Energy bounds for the spin-3/2 Heisenberg chain with bonds from the substitution A → AB, B → BBBA

An infinite chain has spins Sₙ of length 3/2 (ħ = 1). A bond of type A adds −Sₙ·Sₙ₊₁ to H, and one of type B adds Sₙ·Sₙ₊₁. The letters are those of the infinite word that A → AB, B → BBBA generates. Bound the ground-state energy per site, e.

Bounds are rounded outwards (lower ones down, upper ones up). Gaps come from the printed bounds.

The word begins ABBBBABBBABBBABBBAABBBBA. The letter counts transform by [[1, 1], [1, 3]], with leading eigenvalue 2 + √2, so A and B have frequencies (2 − √2)/2 and √2/2. Counting longer words in the substituted ones gives theirs likewise. Share each term equally among the windows of three spins that hold it. H is the sum of the windows' operators, so e is at least the mean of their lowest levels.

bonds | frequency | operator | lowest level
AA | (8 − 5√2)/14 | −0.5 S₁·S₂ − 0.5 S₂·S₃ | −2.25
AB | (3 − √2)/7 | −0.5 S₁·S₂ + 0.5 S₂·S₃ | −2.7156
BA | (3 − √2)/7 | 0.5 S₁·S₂ − 0.5 S₂·S₃ | −2.7156
BB | (−6 + 9√2)/14 | 0.5 S₁·S₂ + 0.5 S₂·S₃ | −3

So e ≥ −2.8214.

On four spins equal shares give −2.8032. Shares may depend on the word, if they still add up along the chain. These optimized and rounded ones do better:

bonds | frequency | operator | lowest level
AAB | (8 − 5√2)/14 | −0.2 S₁·S₂ − 0.3 S₂·S₃ | −1.125
ABA | (13 − 9√2)/14 | −0.5 S₁·S₂ + S₂·S₃ − 0.5 S₃·S₄ | −5.4312
ABB | (−1 + √2)/2 | −0.5 S₁·S₂ + 0.7 S₂·S₃ + 0.3 S₃·S₄ | −4.0322
BAA | (8 − 5√2)/14 | −0.3 S₂·S₃ − 0.2 S₃·S₄ | −1.125
BAB | (−2 + 3√2)/14 | 0 | 0
BBA | (−1 + √2)/2 | 0.3 S₁·S₂ + 0.7 S₂·S₃ − 0.5 S₃·S₄ | −4.0322
BBB | (1 + 2√2)/14 | 0.3 S₁·S₂ + 0.4 S₂·S₃ + 0.3 S₃·S₄ | −3.0213

So e ≥ −2.7513.

From above, cut the chain into blocks in symmetrized ground states, so that cut bonds average to zero. For example, open blocks have ground energies −2.250 for A, −3.750 for B, −7.603 for AAB, −7.606 for ABA, −8.037 for ABB, −8.821 for BAB and −9.181 for BBB. Optimized cuts give e ≤ −1.746 for blocks of up to 2 spins, −2.181 for 4, −2.324 for 6 and −2.416 for 8. With up to six, the main blocks are BABBB (29% of the spins), BBBAB (26%) and BAABB (11%). After 5 substitutions A and B become blocks of 232 and 560 spins that tile the chain with the frequencies of A and B. On them, matrix-product states of bond dimension 16 have energies of at most −611.94 and −1482.32, so the mean energy over the mean length gives e ≤ −2.645.

In the optimized lower bounds below, each window may pass to the next any operator on their common spins, which can beat the shares printed above. A gap is the distance to −2.645, as a fraction of |e| ≈ 2.645.

spins | words | equal shares | gap | optimized | gap | time
3 | 4 | −2.8214 | 6.7% | −2.8214 | 6.7% | 0.2 s
4 | 7 | −2.8032 | 6.0% | −2.742 | 3.7% | 1 s
5 | 10 | −2.749 | 3.9% | −2.699 | 2.0% | 4 s

Hence −2.699 ≤ e ≤ −2.645. The lower bound comes from the optimized windows of five spins in this table, by a separate certificate that is not printed.